The first gap of a non-separable two-dimensional optical lattice, without searching the zone

An atom in the infinite continuum has H = −(∂x² + ∂y²) + V, of period 2π in each coordinate, with

V = −0.8 C₁ − C₂ − 0.3 C₃
C₁ = cos x
C₂ = cos y
C₃ = cos x cos y

All quantities are dimensionless, and Eₙ(k) is the nth Bloch level. Bound Δ = min E₂(k) − max E₁(k).

Bounds are rounded outwards (lower ones down, upper ones up). Percentages and bounds on Δ come from the printed numbers.

First compare with separable potentials. For factors in [−1, 1], a product falls short of 1 by at most the sum of their shortfalls, and is at most the mean of their squares. Both bounds are exact at the origin:

−1 + cos x + cos y ≤ C₃ ≤ 1/2 + (1/4) cos 2x + (1/4) cos 2y
V ≥ V₋ = −0.15 − 0.8 cos x − 0.075 cos 2x − cos y − 0.075 cos 2y
V ≤ V₊ = 0.3 − 1.1 cos x − 1.3 cos y

Their bands are sums of one-dimensional bands, whose edges are periodic or antiperiodic levels. Leaving out the constants:

axis | V₋: band 1 starts above | V₋: band 2 starts above | V₊: band 1 ends below
x | −0.273 | 0.569 | −0.415
y | −0.393 | 0.613 | −0.554

So E₁ ≤ 0.3 − 0.415 − 0.554 = −0.669 and, exciting along x, E₂ ≥ −0.15 + 0.569 − 0.393 = 0.026. That proves Δ ≥ 0.695.

Next put walls at x, y = ±π. Every Bloch state is allowed by free (Neumann) walls, and every state within hard (Dirichlet) walls obeys any Bloch condition. So at all k, E₂ is at least the second free level N₂, and E₁ at most the first hard level D₁. The box's states separate by parity. Term by term, V ≥ v = −(0.8×1 + 1×1 + 0.3×1) = −2.1.

The factor cosⁿ(x/2) vanishes on the walls, and has ⟨−∂x²⟩ = n²/(8n − 4) and ⟨cos hx⟩ = n!²/[(n − h)!(n + h)!]. The product with n = 2 and 2 has kinetic energy 1/3 + 1/3, and ⟨C₁⟩ = 2/3, ⟨C₂⟩ = 2/3 and ⟨C₃⟩ = 4/9. So D₁ ≤ −0.666.

N₂ is the least of the second all-even free level and the other parities' lowest ones. To see how one is bounded, take the lowest that is odd only in x.

function | kinetic energy t | mean square
f₁ = sin(x/2) | 0.25 | 1/2
f₂ = sin(x/2) cos y | 1.25 | 1/4
f₃ = sin(3x/2) | 2.25 | 1/2
f₄ = sin(3x/2) cos y | 3.25 | 1/4
f₅ = sin(x/2) cos 2y | 4.25 | 1/4
f₆ = sin(3x/2) cos 2y | 6.25 | 1/4

C₁f₁ = −(1/2) f₁ + (1/2) f₃
C₂f₁ = f₂
C₃f₁ = −(1/2) f₂ + (1/2) f₄
Vf₁ = 0.4 f₁ − 0.85 f₂ − 0.4 f₃ − 0.15 f₄
C₁f₂ = −(1/2) f₂ + (1/2) f₄
C₂f₂ = (1/2) f₁ + (1/2) f₅
C₃f₂ = −(1/4) f₁ + (1/4) f₃ − (1/4) f₅ + (1/4) f₆
Vf₂ = −0.425 f₁ + 0.4 f₂ − 0.075 f₃ − 0.4 f₄ − 0.425 f₅ − 0.075 f₆

Orthogonal to f₁ and f₂, H ≥ t + v ≥ 2.25 − 2.1 = 0.15. So E = −0.19 is a lower bound if the Schur complement of H − E on f₁ and f₂ is nonnegative. Each other function lowers that by at most the product of its couplings over t + v − E, which leaves 1/2 × [[a, b], [b, c]], with
a = 0.84 − 0.16/0.34 − 0.01125/1.34 ≥ 0.361
c = 0.92 − 0.005625/0.34 − 0.08/1.34 − 0.0903125/2.34 − 0.0028125/4.34 ≥ 0.804
|b| = |−0.425 − 0.03/0.34 − 0.03/1.34| ≤ 0.536
As a > 0 and ac ≥ b², this level is at least −0.19. That is no better than the 0.026 from V₋.

In large bases of sines and cosines, Ritz's method and a Schur complement, with V ≥ −2.1 on the omitted functions, give:

walls | first function | its energy | lowest level | second level
free | 1 | 0 | [−0.752, −0.751] | [0.884, 0.885]
free | sin(y/2) | 0.75 | [0.352, 0.353] | –
free | sin(x/2) | 0.65 | [0.21124, 0.21125] | –
free | sin(x/2) sin(y/2) | 1.325 | [1.132, 1.133] | –
hard | cos(x/2) cos(y/2) | −0.475 | [−0.69903, −0.69902] | –

So N₂ ≥ 0.21124, from the sin(x/2) level, D₁ ≤ −0.69902, and Δ ≥ 0.91026. Conversely, E₂ ≤ 0.21125 at k = (1/2, 0) and E₁ ≥ −0.69903 at (1/2, 1/2), so Δ ≤ 0.91028. Reflected in the walls, a box's states are Bloch states, and here the walls lose nothing within the precision. Smaller bases, with at least one function for each level, fall short of that upper bound on Δ as follows.

kinetic energy up to | free functions | N₂ ≥ | D₁ ≤ | Δ ≥ | relative shortfall | time
1 | 6 | −1.08 | −0.47 | −0.61 | 167% | 12 ms
2.5 | 13 | 0.07 | −0.68 | 0.75 | 18% | 31 ms
5 | 22 | 0.2086 | −0.6950 | 0.9036 | 0.73% | 13 ms
10 | 39 | 0.21122 | −0.69900 | 0.91022 | 0.0066% | 17 ms

Moving one pair of walls to 0 and 2π gives N₂ ≥ −0.721 and D₁ ≤ 0.247 for x; N₂ ≥ −0.73 and D₁ ≤ 0.403 for y. Each of these fails to separate the bands.